The order of the low levels of He₃⁴⁺ (isosceles triangle with apex angle 120°, R = 1.25 bohr)

Two electrons move in the continuum around fixed nuclei: He(1) and He(3) are each a distance R from He(2), at an angle of 120°, where R = 1.25. In atomic units Ĥ = h₁ + h₂ + 1/r₁₂, with h = −∇²/2 − 2/r_He(1) − 2/r_He(2) − 2/r_He(3). Energies omit the nuclear repulsion, 2·4/1.25 + 4/2.165 ≈ 8.248. The point group is C2v, with He(1) at (0, 1.08, −0.21), He(2) at (0, 0, 0.42) and He(3) at (0, −1.08, −0.21). Levels are numbered 1¹A₁, 2¹A₁, … in each sector. How much of their order can be proved?

Bounds are rounded outwards (lower ones down, upper ones up). Gaps come from the printed numbers.

The states of h below −0.92 are counted by the eigenvalues above 1 of its Birman–Schwinger kernel. Expanding that in 1950 Sturmians, with a bound on the rest, shows that eigenvalue number 29 is at most 0.979, so there are only 28: 12×a₁ + 7×b₂ + 6×b₁ + 3×a₂. Gaussian orbitals |i⟩ approximate those, and 3×b₁ + 5×a₁ + 3×b₂ + a₂ more allow for correlation. Bounds on their residuals prove h ≥ Σ eᵢ|i⟩⟨i| − 0.92(1 − P), where P projects on all 40. These are the main ones used below, with their radius about the centre of charge, their mean inverse distance from each kind of centre (which shows where they sit) and their e:

orbital | √⟨r²⟩ | ⟨1/r_He(1)⟩ | ⟨1/r_He(2)⟩ | e
1a₁ | 0.904 | 0.99 | 1.78 | −5.435
1b₂ | 1.27 | 1.35 | 0.84 | −4.354
2a₁ | 1.28 | 1.09 | 1.36 | −3.636
1b₁ | 1.50 | 0.66 | 0.83 | −2.759
3a₁ | 1.6 | 0.73 | 0.78 | −2.583
4a₁ | 2.1 | 0.58 | 0.61 | −2.150
2b₂ | 1.9 | 0.64 | 0.67 | −2.035
1a₂ | 2.1 | 0.60 | 0.57 | −1.921
3b₂ | 2.6 | 0.54 | 0.47 | −1.796

Without repulsion a configuration has its bare energy, the sum of its e. A state with an electron outside P is only known to lie above −5.435 − 0.92 = −6.355, a ceiling on every bound from these orbitals. Bazley's projection restores part of the repulsion: by Cauchy–Schwarz, 1/r₁₂ is at least the operator that is (Q r₁₂ Q)⁻¹ on a set Q of configurations and 0 elsewhere, so that replacement lowers every level. Here Q holds all 1600 products, and the true Ĥ in the same space gives upper bounds (27 s). Each gap is relative to the level's distance below the one-electron ion at −5.433.

level | leading configuration (uncertified) | its bare energy | lower | upper | gap
1¹A₁ | (1a₁)² 95% | −5.435 − 5.435 = −10.870 | −9.861 | −9.813 | 1.1%
1³B₂ | 1a₁ 1b₂ 99% | −5.435 − 4.354 = −9.789 | −9.153 | −9.137 | 0.43%
1¹B₂ | 1a₁ 1b₂ 96% | −5.435 − 4.354 = −9.789 | −8.822 | −8.770 | 1.6%
1³A₁ | 1a₁ 2a₁ 99% | −5.435 − 3.636 = −9.071 | −8.373 | −8.355 | 0.62%
2¹A₁ | 1a₁ 2a₁ 60% | −5.435 − 3.636 = −9.071 | −8.198 | −8.142 | 2.1%
3¹A₁ | (1b₂)² 56% | −4.354 − 4.354 = −8.708 | −7.751 | −7.672 | 3.5%
1³B₁ | 1a₁ 1b₁ 98% | −5.435 − 2.759 = −8.194 | −7.555 | −7.542 | 0.62%
1¹B₁ | 1a₁ 1b₁ 95% | −5.435 − 2.759 = −8.194 | −7.455 | −7.424 | 1.6%
2³B₂ | 1b₂ 2a₁ 98% | −4.354 − 3.636 = −7.990 | −7.406 | −7.386 | 1.0%
2³A₁ | 1a₁ 3a₁ 97% | −5.435 − 2.583 = −8.018 | −7.399 | −7.383 | 0.82%
4¹A₁ | 1a₁ 3a₁ 88% | −5.435 − 2.583 = −8.018 | −7.290 | −7.246 | 2.4%
2¹B₂ | 1b₂ 2a₁ 62% | −4.354 − 3.636 = −7.990 | −7.096 | −7.046 | 3.1%
3³A₁ | 1a₁ 4a₁ 97% | −5.435 − 2.150 = −7.585 | −7.080 | −7.068 | 0.73%
5¹A₁ | 1a₁ 4a₁ 93% | −5.435 − 2.150 = −7.585 | −7.044 | −7.021 | 1.4%
3³B₂ | 1a₁ 2b₂ 95% | −5.435 − 2.035 = −7.470 | −6.922 | −6.904 | 1.2%
1¹A₂ | 1a₁ 1a₂ 88% | −5.435 − 1.921 = −7.356 | −6.854 | −6.839 | 1.1%
3¹B₂ | 1a₁ 2b₂ 48% | −5.435 − 2.035 = −7.470 | −6.850 | −6.796 | 4.0%
1³A₂ | 1a₁ 1a₂ 95% | −5.435 − 1.921 = −7.356 | −6.848 | −6.833 | 1.1%
4³B₂ | 1a₁ 3b₂ 96% | −5.435 − 1.796 = −7.231 | −6.812 | −6.801 | 0.80%
4¹B₂ | 1a₁ 3b₂ 74% | −5.435 − 1.796 = −7.231 | −6.785 | −6.762 | 1.7%

The same calculation puts every other level at −6.669 or above, so exactly 11·1 + 9·3 = 38 states lie lower, counting each level's spin and spatial degeneracy. The proved order is 1¹A₁ < 1³B₂ < 1¹B₂ < 1³A₁ < 2¹A₁ < 3¹A₁ < 1³B₁ < 1¹B₁ < {2³B₂, 2³A₁} < 4¹A₁ < {2¹B₂, 3³A₁} < 5¹A₁ < 3³B₂ < {1¹A₂, 3¹B₂, 1³A₂, 4³B₂} < 4¹B₂, with chains of overlapping enclosures in braces. Within braces, 1¹A₂ and 1³A₂ lie below 4³B₂. Repulsion puts 2³B₂ below 4¹A₁, although 1b₂ 2a₁ starts 0.028 above 1a₁ 3a₁.

Separate Temple–Lehmann bounds with correlated Gaussians narrow 1¹A₁ to [−9.8169421, −9.8169212], 1³B₂ to [−9.1385473, −9.1385331] and 1¹B₂ to [−8.7750191, −8.7749976].

Where one configuration makes up at least half of both a triplet and a singlet of the same symmetry, the best of these enclosures test Hund's rule. The means are those of the pure configuration in each spin:

configuration | levels | ⟨r₁₂⟩ | ⟨1/r₁₂⟩ | singlet − triplet | lower level
1a₁ 1b₂ | 1³B₂, 1¹B₂ | 1.72, 1.18 | 0.663, 1.11 | [0.3635140, 0.3635497] | triplet
1a₁ 2a₁ | 1³A₁, 2¹A₁ | 1.56, 1.29 | 0.728, 1.17 | [0.157, 0.231] | triplet
1a₁ 1b₁ | 1³B₁, 1¹B₁ | 1.72, 1.52 | 0.678, 0.847 | [0.087, 0.131] | triplet
1b₂ 2a₁ | 2³B₂, 2¹B₂ | 1.97, 1.29 | 0.601, 1.10 | [0.290, 0.360] | triplet
1a₁ 3a₁ | 2³A₁, 4¹A₁ | 1.77, 1.64 | 0.662, 0.820 | [0.093, 0.153] | triplet
1a₁ 4a₁ | 3³A₁, 5¹A₁ | 2.15, 2.12 | 0.537, 0.603 | [0.024, 0.059] | triplet
1a₁ 1a₂ | 1³A₂, 1¹A₂ | 2.10, 2.09 | 0.556, 0.595 | [−0.021, 0.009] | undecided
1a₁ 3b₂ | 4³B₂, 4¹B₂ | 2.64, 2.62 | 0.450, 0.503 | [0.016, 0.050] | triplet